Relaxation rate of a birth–death process with inflow

A count n = 0, 1, 2, … rises by one at rate b(n) = 6 (inflow) and falls by one at rate d(n) = 0.1n(n − 1)(n − 2) + 0.5n²/(n² + 36) (three-body loss + sigmoidal predation). Bound the generator's gap Δ, with no cut-off on n.

Bounds are rounded outwards (lower ones down, upper ones up), and the constant B in Hardy's inequality is rounded up. Percentages come from the printed bounds.

For any observable f, the differences f(n+1) − f(n) decay under a tridiagonal matrix whose row n is −d(n), a(n) = b(n) + d(n+1), −b(n+1). Constants drop out, so its lowest level is Δ. A positive trial vector with successive ratios v(n) gives Chen's Barta-type bound Δ ≥ inf κ(n), κ = a(n) − d(n)/v(n−1) − b(n+1)v(n).
With v = 1, κ = (3n⁶ + 3n⁵ + 213n⁴ − 3n³ + 3780n² − 3636n + 180)/[10(n² + 36)(n² + 2n + 37)], and runs 1/74, 27/740, 0.65, 1.85, 3.65, 6.05, …. Its least value is at n = 0, so Δ ≥ 1/74.

From π(n+1)/π(n) = b(n)/d(n+1), the equilibrium π runs 3.0×10⁻⁷, 0.00013, 0.0161, 0.1384, 0.3251, 0.3143, 0.1540, 0.0434, 0.0077, …, with median 5. Hardy's inequality gives Δ ≥ 1/(4B), where B is the largest product of a tail's probability and the resistance Σ1/(πb) between it and the median. From the unrounded π, the largest on each side are 0.1546 × 1.717 for n ≤ 3 and 0.2060 × 0.5303 for n ≥ 6. So Δ ≥ 1/(4 × 0.266) ≥ 0.939.

To force κ ≥ x, take p(n) = b(n+1)v(n) from the pivots p(n) = a(n) − x − b(n)d(n)/p(n−1):
n | b | d | a | p at x = 3.84, rounded down | at 3.85, up
0 | 6 | 0 | 445/74 | 2.173 | 2.164
1 | 6 | 1/74 | 6.05 | 2.172 | 2.163
2 | 6 | 0.05 | 6.7 | 2.721 | 2.712
3 | 6 | 0.7 | 556/65 | 3.17 | 3.156
4 | 6 | 166/65 | 1489/122 | 3.531 | 3.5
5 | 6 | 757/122 | 18.25 | 3.866 | 3.763
6 | 6 | 12.25 | 4639/170 | 4.436 | 3.906
7 | 6 | 3619/170 | 39.92 | 7.286 | 3.37
8 | 6 | 33.92 | 7377/130 | – | −7.495
As p(7) ≥ b(8), continue with v = 1. Then κ(8 + j) − 3.84 ≥ (15j⁶ + 735j⁵ + 15873j⁴ + 190737j³ + 1328940j² + 5013756j + 7596900)/[50(j² + 16j + 100)(j² + 18j + 117)] ≥ 0, so Δ ≥ 3.84. The pivot −7.495 shows that a finite block has a level at or below 3.85, so Δ ≤ 3.85.

The same two tests, with x optimized:
pivots kept | tail v | Δ ≥ | Δ ≤ | width over the best upper bound | seconds
2 | 1 | 0.0364 | 5.75 | 148% | 0.2
3 | 1 | 0.644 | 5.59 | 129% | 0.2
5 | 1 | 2.85 | 4.49 | 43% | 0.3
6 | 1 | 3.59 | 4.08 | 13% | 0.2
8 | 1 | 3.8437 | 3.8553 | 0.30% | 0.2
9 | 1 | 3.84745 | 3.84848 | 0.027% | 0.2
11 | 1 | 3.84776 | 3.84777 | <0.001% | 0.2

So 3.84776 ≤ Δ ≤ 3.84777, a width of under 0.001% of the upper bound. Hardy reaches 24% of that bound, and v = 1 reaches 0.35%. The test function n has ⟨b⟩/Var n ≈ 6.00/1.29, about 1.21 times that bound (uncertified).